Ising model on the square bilayer, with J₁, J₁′, J₂′, J₃, J₄ and h

The infinite square bilayer consists of the integer points (x, y, z) with z = 0 or 1, with metric R² = x² + y² + z². Each site has a spin σ = ±1, and H = Σ J σᵢσⱼ − Σ h σᵢ, counting each pair once, with couplings labelled by symmetry class.

class | R² | example | pairs per site
1 | 1 | (0,0,0) to (1,0,0), Δz = 0 | 2
1′ | 1 | (0,0,0) to (0,0,1), Δz = ±1 | 1/2
2′ | 2 | (0,0,0) to (1,1,0), Δz = 0 | 2
3 | 3 | (0,0,0) to (1,1,1) | 2
4 | 4 | (0,0,0) to (2,0,0) | 2

Bound the ground-state energy per site, E₀, for (J₁, J₁′, J₂′, J₃, J₄, h) = (−4, −2, 4, 4, 3, 29), (12, −8, 5, 1, 3, 72), (4, −3, 1, 1, 2, 1), (3, 2, 2, −1, 1, 23), (5, 4, 1, 3, 5, 49) and (20, 5, 20, 6, 20, 171).

With spatial averages M = ⟨σ⟩ and C = ⟨σᵢσⱼ⟩, the energy per site is E = 2J₁C₁ + (1/2)J₁′C₁′ + 2J₂′C₂′ + 2J₃C₃ + 2J₄C₄ − hM. An inequality that holds in every state of a small cluster can be averaged over all the cluster's symmetry images. That makes it a linear constraint on these moments in any configuration, periodic or not. Below, a, b, c, … are the values on a cluster's sites, in order, and brackets give the classes of their pairs. Each step adds a constraint that the last optimum violates, and minimizes E again. The steps were picked from a wider search, with the final certificate known.

For (−4, −2, 4, 4, 3, 29), E = −29M − 8C₁ − C₁′ + 8C₂′ + 8C₃ + 6C₄. Term by term, E ≥ −60 at the moments (M, C₁, C₁′, C₂′, C₃, C₄) = (1, 1, 1, −1, −1, −1).
On the pair a (0,0,0), b (1,1,1) [in class 3], L₁ = ⟨(1−a)(1−b)⟩ = 1 − 2M + C₃ ≥ 0. It was −2 at the last optimum; now linear programming gives E ≥ −44 at (1, 1, 1, −1, 1, −1).
On (0,0,0), (1,1,0) [in class 2′], L₂ = ⟨(1−a)(1−b)⟩ = 1 − 2M + C₂′ ≥ 0. It was −2; now E ≥ −31 at (0, 1, 1, −1, −1, −1).
On the straight row a (0,0,0), b (1,0,0), c (2,0,0) [ab, bc in class 1; ac in 4], ⟨(a−b+c)²⟩ = 3 − 4C₁ + 2C₄ ≥ 1, as the sum is odd, so L₃ = 1 − 2C₁ + C₄ ≥ 0. It was −2; now E ≥ −23 at (0, 0, 1, −1, −1, −1).
On (0,0,0), (2,0,0), (1,1,1) [ac, bc in 3; ab in 4], (a+b+c)² ≥ 1 gives L₄ = 1 + 2C₃ + C₄ ≥ 0. It was −2; now E ≥ −43/2 at (1/2, 0, 1, 0, 0, −1).
On (0,0,0), (2,0,0) [in class 4], L₅ = ⟨(1−a)(1−b)⟩ = 1 − 2M + C₄ ≥ 0. It was −1; now E ≥ −62/3 at (1/3, 1/3, 1, −1/3, −1/3, −1/3).
On a (−1,0,0), b (0,0,0), c (1,0,0), d (0,1,0) [ab, bc, bd in 1; ad, cd in 2′; ac in 4], ⟨(a−b+c+d−1)²⟩ = 5 − 4M − 6C₁ + 4C₂′ + 2C₄ ≥ 1, so L₆ = 2 − 2M − 3C₁ + 2C₂′ + C₄ ≥ 0. It was −2/3; now E ≥ −170/9 at (1/3, 1/9, 1, −1/3, −1/3, −1/3).
On the tetrahedron a (−1,0,0), b (1,0,0), c (0,−1,1), d (0,1,1) [ac, ad, bc, bd in 3; ab, cd in 4], ⟨(a+b+c+d−1)²⟩ = 5 − 8M + 8C₃ + 4C₄ ≥ 1, so L₇ = 1 − 2M + 2C₃ + C₄ ≥ 0. It was −2/3; now E ≥ −109/6 at (1/2, 1/3, 1, 0, 0, 0).
On the centred square a (0,−1,0), b (−1,0,0), c (0,0,0), d (1,0,0), e (0,1,0) [ac, bc, cd, ce in 1; ab, ad, be, de in 2′; ae, bd in 4], ⟨(a+b−c+d+e−2)²⟩ = 9 − 12M − 8C₁ + 8C₂′ + 4C₄ ≥ 1, so L₈ = 2 − 3M − 2C₁ + 2C₂′ + C₄ ≥ 0. It was −1/6; now E ≥ −35/2 at (1/2, 1/2, 1, 1/4, 0, 0).
The certificate is E + 35/2 = (13/2)L₁ + (5/4)L₅ + (3/4)L₇ + 4L₈ + (1 − C₁′), in which no term is negative. From above, a search of periodic cells suggests σ = −1 only at (0,0,0), (1,2,0), (0,0,1), (1,2,1), with periods (2,2,0), (2,−2,0) (16-site cell). Per cell 12 of 32, 0 of 8, 16 of 32, 16 of 32 and 16 of 32 pairs are antiparallel, and the moments are (1/2, 1/4, 1, 0, 0, 0), so E₀ = −35/2.
Relative to the ordering energy (a uniformly random configuration’s energy minus this one’s), 35/2, the gap went 243%, 151%, 77%, 31%, 23%, 18%, 7.9%, 3.8%, 0, and dropping one constraint reopens it to 37% (L₁), 14% (L₅), 2.9% (L₇) or 3.8% (L₈). The simpler choice of σ = −1 only where y ≡ 0 mod 3 (6-site cell) has moments (1/3, 1/3, 1, −1/3, −1/3, 1/3), so the certificate's nonzero term is L₅ = 2/3, and it lies (5/4)·(2/3) = 5/6 above the lower bound.

For (12, −8, 5, 1, 3, 72), E = −72M + 24C₁ − 4C₁′ + 10C₂′ + 2C₃ + 6C₄. With L₁ to L₈, E ≥ −82 at (1, −1, 1, 1, 1, 1).
On (0,0,0), (1,0,0) [in class 1], L₉ = ⟨(1−a)(1−b)⟩ = 1 − 2M + C₁ ≥ 0. It was −2; now E ≥ −44 at (0, −1, 1, −1, 0, −1).
On the sites of L₃, (a+b+c)² ≥ 1 gives L₁₀ = 1 + 2C₁ + C₄ ≥ 0. It was −2; now E ≥ −124/3 at (1/3, −1/3, 1, −1/3, 0, −1/3).
On the square a (0,0,0), b (1,0,0), c (0,1,0), d (1,1,0) [ab, ac, bd, cd in 1; ad, bc in 2′], ⟨(a+b+c+d−1)²⟩ = 5 − 8M + 8C₁ + 4C₂′ ≥ 1, so L₁₁ = 1 − 2M + 2C₁ + C₂′ ≥ 0. It was −2/3; now E ≥ −40 at (1/2, 0, 1, 0, 0, 0).
On the sites of L₈, ⟨(a+b+c+d+e−2)²⟩ = 9 − 20M + 8C₁ + 8C₂′ + 4C₄ ≥ 1, so L₁₂ = 2 − 5M + 2C₁ + 2C₂′ + C₄ ≥ 0. It was −1/2; now E ≥ −194/5 at (3/5, 1/5, 1, 1/5, 1/5, 1/5).
The certificate is E + 194/5 = 2L₁ + (26/5)L₂ + (18/5)L₅ + (96/5)L₉ + (12/5)L₁₂ + 4(1 − C₁′). Take σ = −1 only where 2x − y ≡ 0 mod 5 (10-site cell). Per cell 8 of 20, 0 of 5, 8 of 20, 8 of 20 and 8 of 20 pairs are antiparallel, which matches the optimum, so E₀ = −194/5.
Relative to the ordering energy, 194/5, the gap went 111%, 13%, 6.5%, 3.1%, 0, and dropping one constraint reopens it to 1.0% (L₁), 2.2% (L₂), 4.0% (L₅), 49% (L₉) or 3.1% (L₁₂). For general couplings the multipliers are 2J₃ on L₁, (2J₂′ + 2h − 8J₁ − 8J₃ − 8J₄)/5 on L₂, (6J₄ + h − 4J₁ − 4J₂′ − 4J₃)/5 on L₅, (2J₁ − 8J₂′ − 8J₃ − 8J₄ + 2h)/5 on L₉, (4J₁ + 4J₂′ + 4J₃ + 4J₄ − h)/5 on L₁₂ and −J₁′/2 on (1 − C₁′). Varying h alone, the proof holds for 59 ≤ h ≤ 84. Above 84 the structure is beaten by σ = +1 everywhere, with moments (1, 1, 1, 1, 1, 1).

For (4, −3, 1, 1, 2, 1), E = −M + 8C₁ − (3/2)C₁′ + 2C₂′ + 2C₃ + 4C₄. With L₁ to L₁₂, E ≥ −17/2 at (−1, −1, 1, −1, −1, 1).
On (0,0,0), (1,0,0), (0,1,0) [ab, ac in 1; bc in 2′], (a+b+c)² ≥ 1 gives L₁₃ = 1 + 2C₁ + C₂′ ≥ 0. It was −2; now E ≥ −533/74 at (−5/37, −3/37, 1, −31/37, −3/37, −31/37).
On (0,0,0), (2,0,0), (1,1,0) [ac, bc in 2′; ab in 4], (a+b+c)² ≥ 1 gives L₁₄ = 1 + 2C₂′ + C₄ ≥ 0. It was −56/37; now E ≥ −41/6 at (0, −1/3, 1, −1/3, −1/3, −1/3).
On the sites of L₈, ⟨(a+b+c+d+e)²⟩ = 5 + 8C₁ + 8C₂′ + 4C₄ ≥ 1, so L₁₅ = 1 + 2C₁ + 2C₂′ + C₄ ≥ 0. It was −2/3; now E ≥ −13/2 at (0, −1/2, 1, 0, −1/2, 0).
On a (−1,0,0), b (0,0,0), c (1,0,0), d (0,−1,1), e (0,0,1), f (0,1,1), add these lines, whose means follow the arrows:
  ab + bc + de + ef → 4C₁
  −2be → −2C₁′
  ad + af + cd + cf → 4C₃
  ac + df → 2C₄
Over 2⁶ states the least sum is −4, so L₁₆ = 2 + 2C₁ − C₁′ + 2C₃ + C₄ ≥ 0. It was −1; now E ≥ −57/10 at (1/5, −3/10, 1, 0, 0, −2/5).
On a (0,0,0), b (1,0,0), c (2,0,0), d (0,1,0), e (1,1,0), f (2,1,0), g (1,2,0), add:
  −(a + b + c + d + e + f) → −6M
  ab + ad + bc + be + cf + de + ef → 7C₁
  ae + bd + bf + ce → 4C₂′
  2ac + df → 3C₄
  af + cd − (ag + cg) → 0, in a further class 5, with R² = 5
Over 2⁷ states the least sum is −4, so L₁₇ = 4 − 6M + 7C₁ + 4C₂′ + 3C₄ ≥ 0. It was −1/2; now E ≥ −79/14 at (1/7, −1/7, 1, 0, 0, −5/7).
The certificate is E + 79/14 = (1/14)L₇ + (13/7)L₁₀ + (5/7)L₁₅ + (13/14)L₁₆ + (1/7)L₁₇ + (4/7)(1 − C₁′). Take σ = −1 only where 6x − y ≡ 0, 1, 4, 5, 8, 11 mod 14 (28-site cell). Per cell 32 of 56, 0 of 14, 28 of 56, 28 of 56 and 48 of 56 pairs are antiparallel, which matches the optimum, so E₀ = −79/14.
Relative to the ordering energy, 79/14, the gap went 51%, 28%, 21%, 15%, 1.0%, 0, and dropping one constraint reopens it to 62% (L₁₀), 7.3% (L₁₅), 15% (L₁₆) or 1.0% (L₁₇). Dropping just L₇ costs nothing. As C₂′ = −(1/2)L₁₀ + (1/2)L₁₅, any configuration within ε of E₀ has −(7/26)ε ≤ C₂′ ≤ (7/10)ε.

For (3, 2, 2, −1, 1, 23), E = −23M + 6C₁ + C₁′ + 4C₂′ − 2C₃ + 2C₄. With L₁ to L₁₇, E ≥ −72/5 at (3/5, 1/5, −1, 1/5, 1, 1/5).
On the sites of L₄, (a+b−c)² ≥ 1 gives L₁₈ = 1 − 2C₃ + C₄ ≥ 0. It was −4/5; now E ≥ −14 at (1, 1, −1, 1, 1, 1).
On (0,0,0), (0,0,1) [in class 1′], L₁₉ = ⟨(1−a)(1−b)⟩ = 1 − 2M + C₁′ ≥ 0. It was −2; now E ≥ −62/5 at (3/5, 1/5, 1/5, 1/5, 3/5, 1/5).
On a (0,−1,0), b (−1,0,0), c (0,0,0), d (1,0,0), e (0,1,0), f (−1,0,1), g (0,0,1), k (1,0,1), add:
  −(f + k) − 2(a + e) − 3(b + c + d + g) → −18M
  2(ac + ce) + bc + cd + fg + gk → 8C₁
  cg → C₁′
  ab + ad + be + de → 4C₂′
  −2(af + ak + ef + ek) → −8C₃
  3fk + 2ae + bd → 6C₄
  bg + dg − (cf + ck) → 0, in a further class 2, with R² = 2
Over 2⁸ states the least sum is −11, so L₂₀ = 11 − 18M + 8C₁ + C₁′ + 4C₂′ − 8C₃ + 6C₄ ≥ 0. It was −4/5; now E ≥ −37/3 at (2/3, 1/3, 1/3, 1/3, 2/3, 1/3).
The certificate is E + 37/3 = (11/3)L₂ + (5/6)L₅ + (16/3)L₉ + (2/3)L₁₈ + (11/12)L₁₉ + (1/12)L₂₀. Take σ = −1 only where 2x − y + 3z ≡ 0 mod 6 (12-site cell). Per cell 8 of 24, 2 of 6, 8 of 24, 4 of 24 and 8 of 24 pairs are antiparallel, which matches the optimum, so E₀ = −37/3.
Relative to the ordering energy, 37/3, the gap went 17%, 14%, 0.54%, 0, and dropping one constraint reopens it to 9.5% (L₂), 1.9% (L₅), 23% (L₉), 2.2% (L₁₈), 14% (L₁₉) or 0.54% (L₂₀). For general couplings the multipliers are (2J₂′ + h − 4J₁ − J₁′ − 2J₃ − 4J₄)/3 on L₂, (4J₃ + 8J₄ + h − 4J₁ − J₁′ − 4J₂′)/6 on L₅, (2h − 2J₁ − 2J₁′ − 8J₂′ − 4J₃ − 8J₄)/3 on L₉, (h − 4J₁ − J₁′ − 4J₂′ − 5J₃ − 4J₄)/3 on L₁₈, (5J₁′ + h − 4J₁ − 4J₂′ − 2J₃ − 4J₄)/12 on L₁₉ and (4J₁ + J₁′ + 4J₂′ + 2J₃ + 4J₄ − h)/12 on L₂₀. Varying h alone, the proof holds for 21 ≤ h ≤ 24. Above 24 the structure is beaten by σ = +1 everywhere, with moments (1, 1, 1, 1, 1, 1).

For (5, 4, 1, 3, 5, 49), E = −49M + 10C₁ + 2C₁′ + 2C₂′ + 6C₃ + 10C₄. With L₁ to L₂₀, E ≥ −24 at (1/2, 0, 0, 1/4, 0, 0).
On a (0,0,0), b (1,0,0), c (2,0,0), d (0,1,0), e (1,1,0), f (2,1,0), g (0,2,0), k (1,2,0), l (2,2,0), m (1,1,1), add:
  −3m − 4(a + b + c + d + f + g + k + l) − 5e → −40M
  ab + ad + bc + be + cf + de + dg + ef + ek + fl + gk + kl → 12C₁
  em → C₁′
  ae + bd + bf + ce + dk + eg + el + fk → 8C₂′
  am + cm + gm + lm → 4C₃
  ac + ag + bk + cl + df + gl → 6C₄
Over 2¹⁰ states the least sum is −17, so L₂₁ = 17 − 40M + 12C₁ + C₁′ + 8C₂′ + 4C₃ + 6C₄ ≥ 0. It was −1; now E ≥ −95/4 at (1/2, 0, 0, 3/8, 0, 0).
The certificate is E + 95/4 = (9/4)L₁ + (57/8)L₅ + (11/8)L₇ + 7L₉ + (7/4)L₁₉ + (1/4)L₂₁. Take σ = −1 only at (0,0,0), (1,1,0), (1,4,0), (0,5,0), (2,1,1), (1,2,1), (0,4,1), (1,5,1), with periods (2,2,0), (4,−4,0) (32-site cell). Per cell 32 of 64, 8 of 16, 20 of 64, 32 of 64 and 32 of 64 pairs are antiparallel, which matches the optimum, so E₀ = −95/4.
Relative to the ordering energy, 95/4, the gap went 1.1%, 0, and dropping one constraint reopens it to 5.3% (L₁), 20% (L₅), 3.9% (L₇), 12% (L₉), 7.4% (L₁₉) or 1.1% (L₂₁). The simpler choice of σ = −1 only where x − y + z ≡ 0 mod 4 (8-site cell) has moments (1/2, 0, 0, 1/2, 0, 0), so the certificate's nonzero term is L₂₁ = 1, and it lies (1/4)·1 = 1/4 above the lower bound.

For (20, 5, 20, 6, 20, 171), E = −171M + 40C₁ + (5/2)C₁′ + 40C₂′ + 12C₃ + 40C₄. With L₁ to L₂₁, E ≥ −151/2 at (1/2, 1/4, 0, 0, 0, 0).
The certificate is E + 151/2 = 11L₁ + L₂ + 20L₅ + (37/2)L₁₂ + (9/4)L₁₉ + (1/4)L₂₁. Take σ = −1 only at (0,0,0), (1,2,0), (1,0,1), (0,2,1), with periods (2,2,0), (2,−2,0) (16-site cell). Per cell 12 of 32, 4 of 8, 16 of 32, 16 of 32 and 16 of 32 pairs are antiparallel, which matches the optimum, so E₀ = −151/2.
Relative to the ordering energy, 151/2, dropping one constraint reopens the gap to 10% (L₅), 6.7% (L₁₂), 0.38% (L₁₉) or 0.26% (L₂₁). Dropping just L₁ or L₂ costs nothing. For general couplings the multipliers are (J₁′ + 4J₂′ + 8J₃ + 4J₄ − J₁ − h)/2 on L₁, (h − 3J₁ − J₁′ − 4J₃ − 4J₄)/2 on L₂, 2J₄ − J₁ on L₅, (J₁ + 3J₁′ + 12J₂′ + 12J₃ + 12J₄ − 3h)/4 on L₁₂, (5J₁′ + 4J₂′ + 4J₃ + 4J₄ − J₁ − h)/8 on L₁₉ and (J₁ − J₁′ − 4J₂′ − 4J₃ − 4J₄ + h)/8 on L₂₁. Varying h alone, the proof holds for 169 ≤ h ≤ 189. Above 189 the structure is beaten by σ = −1 only where 2x − y ≡ 0 mod 5 (10-site cell), with moments (3/5, 1/5, 1, 1/5, 1/5, 1/5).

The searches whose results were kept took 0.9 s.